Necessary and sufficient conditions for the well e^(−r) + 2e^(−5r) to bind

In the continuum in three dimensions, H = −∇² − g v(r) (ħ = 1, mass ½), with v(r) = e^(−r) + 2e^(−5r). For angular momenta ℓ = 0, 1, 2, 4, 5, 7 and 8, bound the coupling at which the first bound state appears.

Bounds and their coefficients are rounded outwards (lower bounds down, sufficient couplings up). The table of lower bounds and the errors come from the printed numbers.

With t = ln r and λ = ℓ + ½, a sector binds exactly when some w(t), which stands for √r times the radial function, has ∫(w′² + λ²w²) dt < g∫q w² dt, where q = r²v. Hölder's inequality and the sharp Sobolev inequality on the line then require g^p I(p) ≥ C(2λ)^(2p−1), with I(p) = ∫q^p dt and C = p^p Γ(p)²/((p − 1)^(p−1) Γ(2p)) (Glaser–Martin–Grosse–Thirring). p = 1 is Bargmann's condition.

I(1) = ∫ [r e^(−r) + 2r e^(−5r)] dr = 1 + 2/25 = 27/25 = 1.08, so g ≥ 50λ/27
I(5/4) = ∫ r^(3/2) (e^(−r) + 2e^(−5r))^(5/4) dr ≈ 0.816309, so g ≥ 3.0330λ^(6/5)
I(3/2) = ∫ r²(e^(−r) + 2e^(−5r))^(3/2) dr ≈ 0.631842, so g ≥ 3.4682λ^(4/3)
I(2) = ∫ [r³e^(−2r) + 4r³e^(−6r) + 4r³e^(−10r)] dr = 3/8 + 1/54 + 3/1250 = 53449/135000 ≈ 0.395919, so g ≥ 3.6702λ^(3/2)
I(3) = ∫ [r⁵e^(−3r) + 6r⁵e^(−7r) + 12r⁵e^(−11r) + 8r⁵e^(−15r)] dr = 40/243 + 720/117649 + 1440/1771561 + 64/759375 ≈ 0.171626, so g ≥ 3.4746λ^(5/3)
I(4) = ∫ [r⁷e^(−4r) + 8r⁷e^(−8r) + 24r⁷e^(−12r) + 32r⁷e^(−16r) + 16r⁷e^(−20r)] dr = 315/4096 + 315/131072 + 35/124416 + 315/8388608 + 63/20000000 ≈ 0.0796296, so g ≥ 3.2301λ^(7/4)
I(6) = ∫ [r¹¹e^(−6r) + 12r¹¹e^(−10r) + 60r¹¹e^(−14r) + 160r¹¹e^(−18r) + 240r¹¹e^(−22r) + 192r¹¹e^(−26r) + 64r¹¹e^(−30r)] dr ≈ 0.0188651, so g ≥ 2.8917λ^(11/6)
p → ∞ is Hardy's bound. q peaks at r ≈ 1.99, where dq/dr = −r(r − 2)e^(−r) − 2r(5r − 2)e^(−5r) vanishes, and q ≤ 0.54171 gives g ≥ 1.8460λ².

The resulting lower bounds on g are:
ℓ | p = 1 | 5/4 | 3/2 | 2 | 3 | 4 | 6 | ∞
0 | 0.925 | 1.320 | 1.376 | 1.297 | 1.09 | 0.960 | 0.811 | 0.461
1 | 2.77 | 4.93 | 5.95 | 6.74 | 6.829 | 6.56 | 6.08 | 4.15
2 | 4.62 | 9.10 | 11.7 | 14.5 | 16.00 | 16.055 | 15.51 | 11.5
4 | 8.33 | 18.4 | 25.7 | 35.0 | 42.6 | 44.90 | 45.573 | 37.3
5 | 10.1 | 23.4 | 33.6 | 47.3 | 59.5 | 63.8 | 65.83 | 55.8
7 | 13.8 | 34.0 | 50.9 | 75.3 | 99.8 | 109.7 | 116.2 | 103
8 | 15.7 | 39.5 | 60.1 | 90.9 | 123 | 136 | 146.2 | 133

As v never rises, the s wave also needs √g ∫√v dr ≥ π/2 (Calogero–Cohn), and ∫√v dr ≈ 2.18495 gives g ≥ 0.51. Martin's s-wave condition is g² ∫v dr ∫r²v dr ≥ 1. Here ∫v dr = 1 + 2/5 = 7/5 = 1.4 and ∫r²v dr = 2 + 4/125 = 254/125 = 2.032, so g ≥ 0.59.

Any trial w gives a sufficient coupling, the left side's integral over the right's. Calogero's has a kink at r = R, and the Sobolev optimizers are smooth.
ℓ = 0: √min(r/R, R/r) with R = 1.7 gives 1/0.61497, or 1.63. √sech(ln(r/1.6)) gives (3π/8)/0.847479, or 1.3902.
ℓ = 1: min(r/R, R/r)^(3/2) with R = 1.9 gives 3/0.31088, or 9.66. sech²(3 ln(r/1.7)/4) gives (24/5)/0.686453, or 6.993.
ℓ = 2: min(r/R, R/r)^(5/2) with R = 1.9 gives 5/0.20279, or 24.7. sech³(5 ln(r/1.8)/6) gives (64/7)/0.563654, or 16.221.
ℓ = 4: min(r/R, R/r)^(9/2) with R = 2 gives 9/0.11764, or 76.6. sech⁵(9 ln(r/1.9)/10) gives (1536/77)/0.436147, or 45.737.
ℓ = 5: min(r/R, R/r)^(11/2) with R = 2 gives 11/0.096963, or 113.5. sech⁵(11 ln(r/1.9)/10) gives (512/21)/0.369311, or 66.018.
ℓ = 7: min(r/R, R/r)^(15/2) with R = 1.9 gives 15/0.071487, or 210. sech⁸(15 ln(r/1.9)/16) gives (98304/2431)/0.343627, or 117.679.
ℓ = 8: min(r/R, R/r)^(17/2) with R = 1.9 gives 17/0.063188, or 270. sech⁸(17 ln(r/1.9)/16) gives (32768/715)/0.307432, or 149.072.

A validated node count gives the true thresholds, and relative errors are measured from the middle of its interval. The table has them for the better upper bound and for the best finite p above. Its last columns share out the latter's loss, unless that is negligible, between the two inequalities, in the true state (uncertified).
ℓ | between | upper bound's error | p | its error | Hölder's share | Sobolev's
0 | 1.38781 and 1.38782 | 0.17% | 3/2 | 0.85% | 84% | 16%
1 | 6.9293 and 6.9294 | 0.92% | 3 | 1.4% | 65% | 35%
2 | 16.1549 and 16.1550 | 0.41% | 4 | 0.62% | 64% | 36%
4 | 45.6677 and 45.6678 | 0.15% | 6 | 0.21% | 64% | 36%
5 | 65.9586 and 65.9587 | 0.090% | 6 | 0.20% | 67% | 33%
7 | 117.6131 and 117.6132 | 0.056% | 6 | 1.2% | 56% | 44%
8 | 148.9774 and 148.9775 | 0.063% | 6 | 1.9% | 55% | 45%